Bottom of the lowest band, from local energies, in a triclinic lattice with space group P1̄

A particle in the infinite continuum has H = −∇² + V, where

V = −0.2 C₁ − 0.3 C₂ − 0.2 C₃
C₁ = cos x
C₂ = cos y
C₃ = cos(y − z)

The coordinates are the phases bᵢ·r of the cell's reciprocal basis, so ∇² = ∂x² + 0.5∂x∂y + 0.25∂x∂z + 1.25∂y² + 0.75∂y∂z + 1.5∂z², with energies in units of ħ²b₁²/2m. Reciprocal vectors G = (h, j, l) have integer entries, and |G|² = h² + 0.5hj + 0.25hl + 1.25j² + 0.75jl + 1.5l². Bound the least energy E₀, which is measured from V's mean.

Bounds are rounded outwards (lower ones down, upper ones up). Percentages come from the printed numbers.

Term by term, V ≥ v = −(0.2×1 + 0.3×1 + 0.2×1) = −0.7. To improve on E₀ ≥ −0.7, write H = (∇ + ∇S)†·(∇ + ∇S) + ε, with S real and periodic. Here ε = V + ∇²S − |∇S|² is the local energy of exp(−S). The first term is nonnegative and annihilates exp(−S), so min ε ≤ E₀ ≤ max ε (Barta).

Build S from C₁, C₂ and C₃. Each symmetrized wave C below has −∇²C = tC, so its coefficient in ∇Cᵢ·∇Cⱼ is that in CᵢCⱼ times (tᵢ + tⱼ − t)/2.

wave | t | size at most
C₁ | 1 | 1
C₂ | 1.25 | 1
C₃ | 2 | 1
C₄ = cos z | 1.5 | 1
C₅ = cos(x − y) | 1.75 | 1
C₆ = cos(x + y) | 2.75 | 1
C₇ = cos(x − y + z) | 2.75 | 1
C₈ = cos(x + y − z) | 3.25 | 1
C₉ = cos 2x | 4 | 1
C₁₀ = cos 2y | 5 | 1
C₁₁ = cos(2y − z) | 5 | 1
C₁₂ = cos(2y − 2z) | 8 | 1

C₁² = 1/2 + (1/2) C₉, so |∇C₁|² = 1/2 − (1/2) C₉
C₁C₂ = (1/2) C₅ + (1/2) C₆, so ∇C₁·∇C₂ = (1/8) C₅ − (1/8) C₆
C₁C₃ = (1/2) C₇ + (1/2) C₈, so ∇C₁·∇C₃ = (1/16) C₇ − (1/16) C₈
C₂² = 1/2 + (1/2) C₁₀, so |∇C₂|² = 5/8 − (5/8) C₁₀
C₂C₃ = (1/2) C₄ + (1/2) C₁₁, so ∇C₂·∇C₃ = (7/16) C₄ − (7/16) C₁₁
C₃² = 1/2 + (1/2) C₁₂, so |∇C₃|² = 1 − C₁₂

For S = s₁C₁ + s₂C₂ + s₃C₃, ε has mean −0.5 s₁² − 0.625 s₂² − s₃², and its terms include C₁ times −0.2 − s₁, C₂ times −0.3 − 1.25 s₂ and C₃ times −0.2 − 2 s₃.

The coefficients −0.2, −0.24 and −0.1 would make ∇²S cancel V. Taking just that, S = −0.2 C₁ − 0.24 C₂ − 0.1 C₃ gives
ε = −0.066 − 0.021 C₄ − 0.012 C₅ + 0.012 C₆ − 0.0025 C₇ + 0.0025 C₈ + 0.02 C₉ + 0.036 C₁₀ + 0.021 C₁₁ + 0.01 C₁₂.
The waves add up to at most 0.13700 in size, so E₀ ≥ −0.2030.

Tuned for the true minimum, S = −0.17 C₁ − 0.19 C₂ − 0.09 C₃ gives
ε = −0.0451125 − 0.03 C₁ − 0.0625 C₂ − 0.02 C₃ − 0.0149625 C₄ − 0.008075 C₅ + 0.008075 C₆ − 0.0019125 C₇ + 0.0019125 C₈ + 0.01445 C₉ + 0.0225625 C₁₀ + 0.0149625 C₁₁ + 0.0081 C₁₂.
At (π/2, π/2, 0), ε ≈ −0.1401, and subdivision proves −0.1632 ≤ ε ≤ 0.113 everywhere.

Since min ε is concave in S, it can be maximized numerically, and then proved by subdivision. The listed waves join S in order of their terms' sizes in the last ε above. The shortfall is measured from the upper end of −0.064991 ≤ E₀ ≤ −0.064990, which Ritz's method and a Schur complement give in 520 fully symmetric functions (the ground state is positive, so it has that symmetry).

waves in S | rounded coefficients of C₁, C₂, C₃ | E₀ ≥ | relative shortfall | time
C₁, C₂ and C₃ | −0.17, −0.19, −0.090 | −0.1632 | 151% | 93 ms
+ C₄, C₁₀ | −0.17, −0.22, −0.092 | −0.1165 | 79% | 0.1 s
+ C₉, C₁₁, C₁₂ | −0.20, −0.23, −0.098 | −0.0866 | 33% | 0.2 s
+ C₅, C₆, C₇, C₈ | −0.20, −0.23, −0.098 | −0.0754 | 16% | 0.2 s
+ 12 more from the previous row's ε | −0.20, −0.24, −0.099 | −0.0672 | 3.4% | 0.4 s
+ 24 more from the previous row's ε | −0.20, −0.24, −0.099 | −0.06534 | 0.54% | 3.7 s

Add one wave to C₁, C₂ and C₃ and optimize again, for six of the nine others. C₄ with a rounded coefficient of −0.022 gives E₀ ≥ −0.1326 (removing 31% of the shortfall), C₅ with −0.010 gives −0.1460 (18%), C₉ with 0.0059 gives −0.1456 (18%), C₁₀ with 0.0091 gives −0.1333 (30%), C₁₁ with 0.0072 gives −0.1328 (31%) and C₁₂ with 0.0025 gives −0.1472 (16%).

Second-order perturbation theory gives −0.2²×(1/2)/1 − 0.3²×(1/2)/1.25 − 0.2²×(1/2)/2 ≈ −0.06600, which is provably too low, by about 1.6% of |E₀|.